Two-dimensional OHe⁹⁺ at a bond length of 1.5, odd in x: finding a lower bound with a short, complete proof

An electron moves in the xz plane around two fixed nuclei on the z axis: A, of charge 8, at z = −0.75, and B, of charge 2, at z = 0.75. Its distances are a from A and b from B. E is the lowest level that is odd in x. In atomic units, without the constant Coulomb energy between A and B,
  H = −∇²/2 + V, with V = −8/a − 2/b.
A large variational calculation gives E ≈ −15.5456 (computed), and the continuum for this symmetry starts at 0. The task is to prove a lower bound without a basis set.

The configurations are |a − b| ≤ 1.5 ≤ a + b. Let c = (a² + b² − 2.25)/(2ab), the cosine of the angle between the directions to A and B. The lowest state is unique and has no nodes beyond those that its symmetry forces, so it is χ times a function of a and b, where χ = x. As ∇²χ = 0, ∇²(χf) = χΔf, where Δf = ∇²f + 2∇χ·∇f/χ. Then
  |∇a|² = 1, |∇b|² = 1, ∇a·∇b = c, Δa = 3/a, Δb = 3/b.

The local energy of φ = χ exp(−S) is
  W = Hφ/φ = V + ΔS/2 − |∇S|²/2.
For any state ψ of this form, integration by parts gives ⟨ψ|H − W|ψ⟩ = ∫|∇ψ − ψ∇φ/φ|²/2 ≥ 0, so E ≥ inf W (Barta's inequality). Here S must be finite inside the region. It may have cusps, but no kink across a line, which would add a delta function to W. To be checked by hand, the proof must be short, so allow at most 20 terms in the numerator of W minus a constant, as one fraction in a and b. Limits are for ε → 0⁺. Proved bounds are rounded outwards.

A beam search adds simple terms to S one at a time, within that limit, with constants sized from the variational calculation. At each step it keeps up to three forms of S, judged by their gap to the computed E and the length of the numerator, and in all it tries about 35. The steps below retrace the winning form, and show in hindsight that all but the last fall short of the final bound. Each new term is compared with others that are picked afterwards, from those that do clearly worse, or from the best few of those that are too long for the search.

Start with S = αa + βb, for which
  W = (3α − 16)/(2a) + (3β − 4)/(2b) − α²/2 − β²/2 − αβc.
A search over simple configurations finds a few that bound inf W from above.
  At a = ε, b = 1.5 + ε (at A), εW tends to C₁ = 3α/2 − 8, which must not be negative.
  At a = 1.7, b = 0.2 (on the axis, on the side of B), W is W₁ = −α²/2 − αβ − β²/2 + 15α/17 + 15β/2 − 250/17.
So inf W ≤ W₁ + 75C₁/17 = −α²/2 − αβ − β²/2 + 15α/2 + 15β/2 − 50 = −175/8 − (2α + 2β − 15)²/8. Whatever the coefficients, that is at most −21.8.

Some candidates for a term γf, with all the coefficients optimized (computed):
  f | terms in the numerator | best γ | inf W
  ln(3 + (a − b)²) | 28 | −1.1 | −15.67
  ln(2.5 − a + b) | 15 | 1.7 | −15.64
  ln(1 + ab) | 20 | 1.2 | −16.65
  ln(1 + b²) | 18 | no gain (meaning under about 1% of what is left to gain)
  (a − b)² | 15 | −0.22 | −15.90
  ln(2 + a − b) | 15 | 0.91 | −17.02
The winning form has f = ln(2.5 − a + b), for which Δf = −3/(a(2.5 − a + b)) + 3/(b(2.5 − a + b)) + 2(c − 1)/(2.5 − a + b)², so that S = αa + βb + γ ln(2.5 − a + b).
The optimum has α ≈ 5.79, β ≈ −0.392 and γ ≈ 1.74. To leave room to round the coefficients, aim for E ≥ −15.65. No short proof of that is found, nor of E ≥ −15.67, so settle for E ≥ −15.7. The best bound proved along the way is E ≥ −15.67, with S = 29a/5 − 2b/5 + 9 ln(2.5 − a + b)/5, but its proof is not short enough to check by hand.

Round the coefficients to fractions one at a time, optimizing the rest again. Repeat with larger denominators, and keep the shortest proof found. With S = 29a/5 − 2b/5 + 9 ln(2.5 − a + b)/5,
  ∂S/∂a = 29/5 − 9/(5(2.5 − a + b)) = (127 − 58a + 58b)/(5(5 − 2a + 2b))
  ∂S/∂b = 9/(5(2.5 − a + b)) − 2/5 = 4(2 + a − b)/(5(5 − 2a + 2b))
  ΔS = 87/(5a) − 6/(5b) − 27/(5a(2.5 − a + b)) + 27/(5b(2.5 − a + b)) + 18(c − 1)/(5(2.5 − a + b)²)
Multiply W + 15.7 by D = 50ab(5 − 2a + 2b)², which is positive, one part at a time:
  D(V + 15.7) = −2500a − 10000b + 2000a² + 25625ab − 8000b² − 400a³ − 16500a²b + 18500ab² − 1600b³ + 3140a³b − 6280a²b² + 3140ab³
  DΔS/2 = −405 + 600a + 9525b + 240a² − 8580ab + 8340b² − 120a³ + 1980a²b − 3600ab² + 1740b³
  D|∇S|²/2 = ab(127 − 58a + 58b)² + (127 − 58a + 58b)(2 + a − b)(−9 + 4a² + 4b²) + 16ab(2 + a − b)²
    = −2286 − 99a + 99b + 1538a² + 15149ab + 1538b² + 44a³ − 14712a²b + 14712ab² − 44b³ − 232a⁴ + 3844a³b − 7224a²b² + 3844ab³ − 232b⁴
  N = D(W + 15.7) = 1881 − 1801a − 574b + 702a² + 1896ab − 1198b² − 564a³ + 192a²b + 188ab² + 184b³ + 232a⁴ − 704a³b + 944a²b² − 704ab³ + 232b⁴
Put a = 3/2 − 3v/2 + w and b = 3v/2 + w, with 0 ≤ v ≤ 1 and w ≥ 0. Then
  N = 30 + 1044v − 44w + 10764v² − 264vw + 224w² − 25974v³ − 396v²w + 1344vw² + 14256v⁴ + 2016v²w²
    Its terms come closest to cancelling near v = 0.95, w = 0.098, so try simple squares, including some that are small there, and choose among them by linear programming:
    = (1 − 8w)²(3 + 20v + 30v²) + 40v²(12 − 13v)² + 18v(5 − 6v²)² + 6189v²(1 − v)² + (1 − v)³(75 + 1944v + 1955v²)/3 + 2 + v + 4w + 7v²/3 + 56vw + 32w² + 84v²w + 64vw² + 96v²w² + 11v⁵/3
In the final forms, every term is a product of squares and of factors that are nonnegative in the allowed ranges, so W ≥ −15.7 everywhere, and E ≥ −15.7.